Density-matrix conditions for a 12-site piece of the triangular lattice in the attractive Hubbard model

The sites, with one orbital each, lie on a triangular grid:

 1   2           3
   4   5   6   7   8
         9  10
          11
        12

The 18 nearest-neighbour bonds are 1–2, 4–5–6–7–8, 9–10–11–12, 1–4, 2–4, 2–5, 3–7, 3–8, 5–9, 6–9, 6–10, 7–10 and 9–11. The Hamiltonian is H = −t Σ hᵢⱼ + U Σ nᵢ↑nᵢ↓, where hᵢⱼ = Σσ (c†ᵢσ cⱼσ + h.c.) hops along a bond. Here t = 1 and U = −2, so energies are in units of t.

We bound E₀, the lowest energy of this finite lattice model with 13 electrons and any spin, by minimizing ⟨H⟩ under conditions that every two-electron density matrix obeys. The dual solutions are verified in interval arithmetic.

Bounds are rounded outwards (lower ones down, upper ones up). Gaps, gains and their percentages come from the printed numbers.

The one-electron levels are −3.472, −2.485, −1.860, −0.929, −0.124, 0.374, 0.896, 1 (twice), 1.753, 1.847 and 2, so 13 free electrons leave an open shell, with one in the orbital at 0.896. The best determinant found gives E₀ ≤ −23.626 and a Lanczos vector of spin 1/2 over 731,808 determinants gives E₀ ≤ −24.203, a correlation energy of 0.577.

Averaged over spin rotations and the four permutations of the sites that preserve H, the one- and two-electron density matrices have 2967 distinct entries, which fix ⟨H⟩ and are tied by ⟨Σnᵢ⟩ = 13 and ⟨c†c(Σnᵢ − 13)⟩ = 0. Condition D asks for ⟨A†A⟩ ≥ 0 for every combination A of products cc, which gives blocks of 78 singlet and 66 triplet pairs. Alone, it lets all 78 electron pairs take the ground state of two electrons with the one-body terms divided by 12. That energy is at least −2.0564 for a singlet and −0.4965 for a triplet, so E₀ ≥ 78×(−2.0564) = −160.3992. This puts 4.50 electrons in one orbital.

Q does the same for c†c†, and G for c†c less a constant, with 144 charge and 144 spin operators. T1 and T2 ask for ⟨A†A + AA†⟩ ≥ 0 with A made of ccc or of c†cc, in which three-electron terms cancel. Here their terms lie on at most two sites or on one of the 28 connected triples. Symmetry splits the blocks further.

conditions | largest block | seconds | E₀ ≥ | gap/correlation energy
DQ | 57 | 7.7 | −113.961 | 15556%
DG | 102 | 14 | −24.916 | 124%
DQG | 102 | 16 | −24.692 | 85%
DQG + T1 | 135 | 18 | −24.681 | 83%
DQG + T2 terms within a bond | 102 | 17 | −24.692 | 85%
DQG + T2 terms on any two sites | 286 | 27 | −24.658 | 79%
DQG + T1 + T2 | 415 | 51 | −24.580 | 65%

The optima found violate the missing conditions by these lowest eigenvalues, for A with a unit vector of coefficients over distinct products of spin orbitals.

optimum | Q (singlet, triplet) | G (charge, spin) | T1 (spin ½, 3/2) | T2 (spin ½, 3/2)
D | −2.7, −2.5 | −18, −25 | −3.7, −3.7 | −25, −25
DQ | imposed | −4.5, −4.5 | −0.50, −0.49 | −4.5, −4.5
DG | −0.12, −0.034 | imposed | −0.028, −0.0078 | −0.065, −0.023
DQG | imposed | imposed | −0.013, −0.0089 | −0.018, −0.0099
DQG + T1 | imposed | imposed | imposed | −0.013, −0.0078

A most violated T2 operator at the DQG optimum has 2%, 71% and 27% of its weight on one, two and three sites. Of the 0.112 that T1 and T2 gain together, T1 alone brings 10% and T2 within bonds 0%. Taking one block out of DQG lowers its unrounded bound by 88.787 for G's spin block, 0.058 for Q's singlets, 0.023 for G's charge block, 0.019 for D's singlets, 0.004 for Q's triplets and 0.003 for D's triplets. Some of the uncertified optimal moments compare with the symmetry-averaged trial state's as follows.

moment | DQ | DQG | all five | trial state
⟨n₁⟩ | 1.055 | 1.273 | 1.310 | 1.550
⟨n₂⟩ | 1.098 | 0.707 | 0.715 | 0.648
⟨n₃⟩ | 1.067 | 1.083 | 1.047 | 0.880
⟨n₅⟩ | 1.098 | 1.179 | 1.179 | 1.182
⟨n₆⟩ | 1.097 | 1.070 | 1.075 | 1.156
⟨n₁↑n₁↓⟩ | 4.759 | 0.514 | 0.532 | 0.619
⟨n₂↑n₂↓⟩ | 4.575 | 0.209 | 0.208 | 0.143
⟨n₃↑n₃↓⟩ | 4.713 | 0.420 | 0.394 | 0.280
⟨n₅↑n₅↓⟩ | 4.567 | 0.420 | 0.407 | 0.391
⟨n₆↑n₆↓⟩ | 4.569 | 0.374 | 0.368 | 0.385
⟨h₁₂⟩ | 0.144 | 0.895 | 0.866 | 0.747
⟨h₂₄⟩ | 0.196 | 1.087 | 1.091 | 1.242
⟨h₂₅⟩ | 0.159 | 0.757 | 0.771 | 0.854
⟨h₃₇⟩ | 0.165 | 0.704 | 0.711 | 0.708
⟨h₃₈⟩ | 0.135 | 1.166 | 1.225 | 1.558
⟨S₁·S₂⟩ | −0.012 | −0.067 | −0.065 | −0.041
⟨S₂·S₄⟩ | −0.022 | −0.085 | −0.090 | −0.110
⟨S₂·S₅⟩ | −0.015 | −0.044 | −0.048 | −0.057
⟨S₃·S₇⟩ | −0.015 | −0.040 | −0.043 | −0.043
natural occupation 6 | 1.000 | 1.826 | 1.804 | 1.883
natural occupation 7 | 1.000 | 0.558 | 0.627 | 0.982
natural occupation 8 | 1.000 | 0.500 | 0.435 | 0.101

As U varies, the first three rungs give these lower bounds.

U | best determinant | trial spin | E₀ ≤ | DQ | DG | DQG | last gap/correlation energy
−4 | −32.133 | 1/2 | −33.609 | −225.399 | −35.312 | −34.920 | 89%
1 | −12.508 | 1/2 | −12.680 | −13.337 | −12.849 | −12.756 | 44%
2 | −9.107 | 1/2 | −9.763 | −11.435 | −10.326 | −10.078 | 48%
4 | −3.751 | 1/2 | −5.051 | −8.494 | −6.589 | −6.079 | 79%
8 | 2.801 | 1/2 | 1.455 | −3.675 | −1.521 | −0.341 | 133%
16 | 11.962 | 3/2 | 11.080 | 4.930 | 5.222 | 8.720 | 268%